Temple and Lehmann bounds for a three-quarter-power potential for bottomonium in the d wave

In the continuum in three dimensions, H = −0.2∇² + V(r), in GeV and GeV⁻¹, for two quarks of mass 5, with V(r) = −0.6/r^(3/4) + 0.3r^(3/4). Bound the lowest level E with ℓ = 2, using N-term polynomials in r times r³ e^(−1.25r) or in r² times r³ e^(−0.25r²) as reduced radial functions. Errors are relative to the kinetic energy.

Bounds are rounded outwards (lower ones down, upper ones up), and Temple's parameter ρ is rounded down. Errors and the gap come from the printed numbers.

Temple's bound, E ≥ ⟨H⟩ − σ²/(ρ − ⟨H⟩) with σ² = ⟨H²⟩ − ⟨H⟩², follows from (H − E)(H − ρ) ≥ 0. It needs a ρ above ⟨H⟩ and no higher than the rest of this sector's spectrum. Interval arithmetic shows V + 1.2/r² ≥ 1.29998 + 0.036688168/sinh²(0.22r) − 1.2555928 sech²(0.22r). That Pöschl–Teller potential, a constant plus 0.2[α²s(s − 1)/sinh²(αr) − α²b(b + 1) sech²(αr)] with α = 0.22, s = 2.51 and b = 10.9, adds 0.2[−α²(b − s − 2n)²] to that constant for n nodes. It therefore has its second level at 1.29998 + 0.2[−(0.22·6.39)²] ≈ 0.9047, so take ρ = 0.9. For reference, node counting gives 0.63239741 < E < 0.63239742, with a kinetic energy near 0.345. The tables give the N-term Ritz upper bound, that state's variance and Temple bound, and Lehmann's lower bound. Brackets give errors from the middle of the node count's interval.

For u = r³ e^(−1.25r), Hu/u = 1.5/r − 0.6/r^(3/4) − 0.3125 + 0.3r^(3/4). ⟨1/r⟩ = 5/12 ≈ 0.41666667, ⟨1/r^(3/4)⟩ ≈ 0.51046706 and ⟨r^(3/4)⟩ ≈ 2.1361158, so ⟨H⟩ ≈ 0.6470545. The square is 2.25/r² − 1.8/r^(7/4) + 0.36/r^(3/2) − 0.9375/r + 0.375/r^(3/4) + 0.9/r^(1/4) − 0.26234375 − 0.1875r^(3/4) + 0.09r^(3/2), so ⟨H²⟩ ≈ 0.46875000 − 0.43754319 + 0.10345150 − 0.39062500 + 0.19142515 + 0.71203860 − 0.26234375 − 0.40052171 + 0.44380693 ≈ 0.4284385 and σ² ≈ 0.0097590. Temple subtracts 0.0097590/0.25295 ≈ 0.03858.
With u normalized and ru added, the matrices of 1, H and H² are S ≈ [[1, 2.8], [2.8, 8.96]], H ≈ [[0.647055, 1.84589], [1.84589, 6.33253]] and G ≈ [[0.428439, 1.23756], [1.23756, 4.64792]]. From the unrounded entries, Ritz's equation is λ² − 1.60104λ + 0.616241 ≈ 0. Lehmann's bound, the best Temple bound in the span, is the root below ρ of det(G − ρH − λ(H − ρS)), here λ² − 2.36119λ + 1.07764 ≈ 0.
N | Ritz | its σ² | its Temple bound | Lehmann
1 | 0.6471 (4.3%) | 0.00976 | 0.608 (7.1%) | 0.608 (7.1%)
2 | 0.644 (3.4%) | 0.0124 | 0.595 (11%) | 0.618 (4.2%)
3 | 0.6356 (0.93%) | 0.00270 | 0.6253 (2.1%) | 0.6310 (0.41%)
4 | 0.63260 (0.059%) | 0.000364 | 0.6312 (0.35%) | 0.63178 (0.18%)
6 | 0.632455 (0.017%) | 0.000112 | 0.63203 (0.11%) | 0.63225 (0.043%)
8 | 0.6323992 (0.00052%) | 9.32×10⁻⁶ | 0.632364 (0.0097%) | 0.632381 (0.0048%)
At N = 8 (0.1 s), the Ritz state's innermost 1% of probability carries 80% of σ², and its outermost 1% carries 4%. The node count's ρ = 0.914 would take Lehmann's bound to 0.6323891 (0.0024%).

For u = r³ e^(−0.25r²), Hu/u = −0.6/r^(3/4) + 0.7 + 0.3r^(3/4) − 0.05r². ⟨1/r^(3/4)⟩ ≈ 0.5223737, ⟨r^(3/4)⟩ ≈ 2.005604 and ⟨r²⟩ = 7, so ⟨H⟩ ≈ 0.638257. The square is 0.36/r^(3/2) − 0.84/r^(3/4) + 0.13 + 0.42r^(3/4) + 0.06r^(5/4) + 0.09r^(3/2) − 0.07r² − 0.03r^(11/4) + 0.0025r⁴, so ⟨H²⟩ ≈ 0.1035945 − 0.4387939 + 0.1300000 + 0.8423537 + 0.1958901 + 0.3773425 − 0.4900000 − 0.4663029 + 0.1575000 ≈ 0.411584 and σ² ≈ 0.004212. Temple subtracts 0.004212/0.2617 ≈ 0.01609.
Adding r²u gives S ≈ [[1, 7], [7, 63]], H ≈ [[0.638257, 4.45413], [4.45413, 44.3536]] and G ≈ [[0.411584, 2.85963], [2.85963, 32.6225]]. From the unrounded entries, Ritz's equation is λ² − 1.58614λ + 0.604981 ≈ 0. Lehmann's is λ² − 1.83276λ + 0.753191 ≈ 0.
N | Ritz | its σ² | its Temple bound | Lehmann
1 | 0.6383 (1.7%) | 0.00421 | 0.622 (3.0%) | 0.622 (3.0%)
2 | 0.6383 (1.7%) | 0.00420 | 0.622 (3.0%) | 0.622 (3.0%)
3 | 0.63317 (0.22%) | 0.001194 | 0.6286 (1.1%) | 0.6297 (0.78%)
4 | 0.632992 (0.17%) | 0.000987 | 0.6292 (0.93%) | 0.6297 (0.78%)
6 | 0.63254 (0.041%) | 0.000380 | 0.6311 (0.38%) | 0.6313 (0.32%)
8 | 0.632448 (0.015%) | 0.000188 | 0.63174 (0.19%) | 0.63181 (0.17%)
At N = 8 (0.1 s), the Ritz state's innermost 1% of probability carries 63% of σ², and its outermost 1% carries 5%.

With ρ = 0.9, the tables give at best 0.632381 ≤ E ≤ 0.6323992, a gap of 0.0053%.